Effective mass along ∇x from the ground state's density, in a hexagonal lattice with space group P3̄c1

In the infinite continuum, H = −∇² + (∇²√ρ)/√ρ has ground state √ρ, where

ρ = 1 + 0.1 C₁ + 0.2 C₂
C₁ = cos x + cos y + cos(x − y)
C₂ = cos(3x − 2y + z) − cos(3x − y − z) − cos(2x − 3y + z) + cos(2x + y − z) + cos(x − 3y − z) − cos(x + 2y + z)

The coordinates are the phases of the reciprocal basis vectors, in which ∇² = ∂x² + ∂x∂y + ∂y² + 1.5∂z². For small k along ∇x the lowest band is φ|k|². Bound φ = m/m*, which is also a mean-field condensate's superfluid fraction at this density.

Bounds and percentage ranges are rounded outwards (lower limits down, upper ones up). Percentages come from the printed numbers.

For periodic u, the state √ρ exp(iκ(x + u)) has energy κ²J, where J = ⟨ρ|∇(x + u)|²⟩ is a mean over the cell. The best u is exact to order κ², so φ = min J. Subdividing the cell proves 0.05 ≤ ρ ≤ 2.03, so φ ≥ 0.05. By Cauchy–Schwarz, any conserved current also gives a lower bound. A uniform one gives φ ≥ 1/⟨1/ρ⟩ ≥ 0.79. At fixed x, ρ averages to 1 + 0.1 cos x, so the best u(x) gives the harmonic mean of that, φ ≤ 0.995.

Any u has a residual r = ∇·ρ∇(x + u), and correcting it would lower J by exactly ⟨r (−∇·ρ∇)⁻¹ r⟩. Replacing ρ there by its extremes puts the minimum between J − R/0.05 and J − R/2.03, where R = ⟨r (−∇²)⁻¹ r⟩. These 33 waves are needed, with −∇²f = tf:

wave | t | mean square
f₁ = sin x | 1 | 1/2
f₂ = sin y + sin(x − y) | 1 | 1
f₃ = sin(3x − y − z) − sin(2x + y − z) | 8.5 | 1
f₄ = sin(3x − 2y + z) − sin(x + 2y + z) | 8.5 | 1
f₅ = sin(2x − 3y + z) + sin(x − 3y − z) | 8.5 | 1
f₆ = sin(2x − y) + sin(x + y) | 3 | 1
f₇ = sin 2x | 4 | 1/2
f₈ = sin(2x − y + z) − sin(x + y + z) | 4.5 | 1
f₉ = sin(2x − y − z) − sin(x + y − z) | 4.5 | 1
f₁₀ = sin(2y + z) − sin(2x − 2y + z) | 5.5 | 1
f₁₁ = sin(y − 2z) + sin(x − y − 2z) | 7 | 1
f₁₂ = sin(3x − y + z) − sin(2x + y + z) | 8.5 | 1
f₁₃ = sin(3x − 2y − z) − sin(x + 2y − z) | 8.5 | 1
f₁₄ = sin(2x − 3y − z) + sin(x − 3y + z) | 8.5 | 1
f₁₅ = sin(3y + z) − sin(3x − 3y + z) | 10.5 | 1
f₁₆ = sin(4x − 2y) + sin(2x + 2y) | 12 | 1
f₁₇ = sin(3x − y + 2z) + sin(2x + y + 2z) | 13 | 1
f₁₈ = sin(3x − 2y − 2z) + sin(x + 2y − 2z) | 13 | 1
f₁₉ = sin(2x − 3y − 2z) − sin(x − 3y + 2z) | 13 | 1
f₂₀ = sin(4x − 2y + z) − sin(2x + 2y + z) | 13.5 | 1
f₂₁ = sin(4x − 2y − z) − sin(2x + 2y − z) | 13.5 | 1
f₂₂ = sin(4x − y − z) − sin(3x + y − z) | 14.5 | 1
f₂₃ = sin(4x − 3y + z) − sin(x + 3y + z) | 14.5 | 1
f₂₄ = sin(5x − y) + sin(4x + y) | 21 | 1
f₂₅ = sin(5x − 4y) + sin(x + 4y) | 21 | 1
f₂₆ = sin(4x − 5y) − sin(x − 5y) | 21 | 1
f₂₇ = sin(4x + 2z) | 22 | 1/2
f₂₈ = sin(4y − 2z) + sin(4x − 4y − 2z) | 22 | 1
f₂₉ = sin(6x − 3y) + sin(3x + 3y) | 27 | 1
f₃₀ = sin(5x − 2z) | 31 | 1/2
f₃₁ = sin(5y + 2z) + sin(5x − 5y + 2z) | 31 | 1
f₃₂ = sin(6x − 2y − 2z) + sin(4x + 2y − 2z) | 34 | 1
f₃₃ = sin(6x − 4y + 2z) + sin(2x + 4y + 2z) | 34 | 1

∇x·∇C₁ = −f₁ − 0.5 f₂ and ∇x·∇C₂ = 2.5 f₃ − 2 f₄ + 0.5 f₅. So u = 0 has r = −0.1 f₁ − 0.05 f₂ + 0.5 f₃ − 0.4 f₄ + 0.1 f₅ and R = 0.1²×(1/2)/1 + 0.05²×1/1 + 0.5²×1/8.5 + 0.4²×1/8.5 + 0.1²×1/8.5 ≈ 0.05691, giving −0.139 ≤ φ ≤ 0.972, which gains nothing from below. Next vary u in f₁, f₃ and f₄.

−∇·(C₁∇f₁) = (1/4) f₂ + (3/4) f₆ + f₇
−∇·(C₂∇f₁) = −(3/4) f₉ − (1/2) f₁₀ + (1/4) f₁₄ + (3/4) f₁₅ + (3/2) f₂₀ − (7/4) f₂₂
−∇·(C₁∇f₃) = 3 f₉ + 4 f₁₃ + (21/4) f₂₁ + (11/2) f₂₂
−∇·(C₂∇f₃) = (7/4) f₁₁ + 3 f₁₆ − (13/4) f₁₈ − (13/4) f₁₉ − (21/4) f₂₄ − (21/4) f₂₅ + (11/2) f₂₈ + (27/4) f₂₉ + (31/2) f₃₀ − (17/2) f₃₂
−∇·(C₁∇f₄) = 3 f₈ − (13/4) f₁₀ + 4 f₁₂ − (9/2) f₁₅ + (21/4) f₂₀ + (11/2) f₂₃
−∇·(C₂∇f₄) = −(3/4) f₆ + (7/4) f₁₁ + (13/4) f₁₇ − (13/4) f₁₉ + (21/4) f₂₄ + (21/4) f₂₆ − 11 f₂₇ − (27/4) f₂₉ − (31/4) f₃₁ + (17/2) f₃₃

With coefficients c₁, c₃ and c₄, J = 1 + 0.1 c₁ − c₃ + 0.8 c₄ + 0.5 c₁² + 8.5 c₃² + 8.5 c₄². Near its minimum, u = −0.1 f₁ + 0.06 f₃ − 0.05 f₄ has J ≈ 0.947 and
r = −0.0475 f₂ − 0.01 f₃ + 0.025 f₄ + 0.1 f₅ + 0.01 f₇ + 0.015 f₈ − 0.033 f₉ − 0.02625 f₁₀ − 0.0035 f₁₁ + 0.02 f₁₂ − 0.024 f₁₃ + 0.005 f₁₄ − 0.0075 f₁₅ − 0.036 f₁₆ + 0.0325 f₁₇ + 0.039 f₁₈ + 0.0065 f₁₉ + 0.05625 f₂₀ − 0.0315 f₂₁ − 0.068 f₂₂ + 0.0275 f₂₃ + 0.1155 f₂₄ + 0.063 f₂₅ + 0.0525 f₂₆ − 0.11 f₂₇ − 0.066 f₂₈ − 0.1485 f₂₉ − 0.186 f₃₀ − 0.0775 f₃₁ + 0.102 f₃₂ + 0.085 f₃₃.
Then R ≈ 0.00858 (its largest parts being 26% from f₂, 14% from f₅ and 9.5% from f₂₉), so 0.77 ≤ φ ≤ 0.95. The best u has the symmetry of ∇x·∇ρ, and all such waves up to a cutoff give:

symmetrized waves in u | J ≤ | φ ≥ | φ ≤ | width/(1 − φ) | time
26 with t ≤ 8.5 | 0.943 | 0.849 | 0.941 | 146% | 1 ms
58 with t ≤ 14.5 | 0.942 | 0.868 | 0.940 | 114% | 2 ms
134 with t ≤ 26.5 | 0.940 | 0.889 | 0.939 | 79% | 11 ms
302 with t ≤ 44.5 | 0.9370 | 0.9286 | 0.9368 | 13% | 21 ms

So 1.0674 ≤ m*/m ≤ 1.0769. The table's percentages take 1 − φ as 0.0632. Second order in ρ − 1 gives 1 − 0.05691, which is provably too high, by 9.9% to 21% of 1 − φ. Along ∇z, φ lies in [0.9767, 0.9769], so that direction is lighter.

Changing the modulation gives:

ρ | second order | certified φ
1 + 0.05 C₁ + 0.1 C₂ | 0.9858 | [0.9854, 0.9855]
1 + 0.2 C₂ | 0.9506 | [0.9434, 0.9461]
1 + 0.1 C₁ | 0.9925 | [0.9926, 0.9927]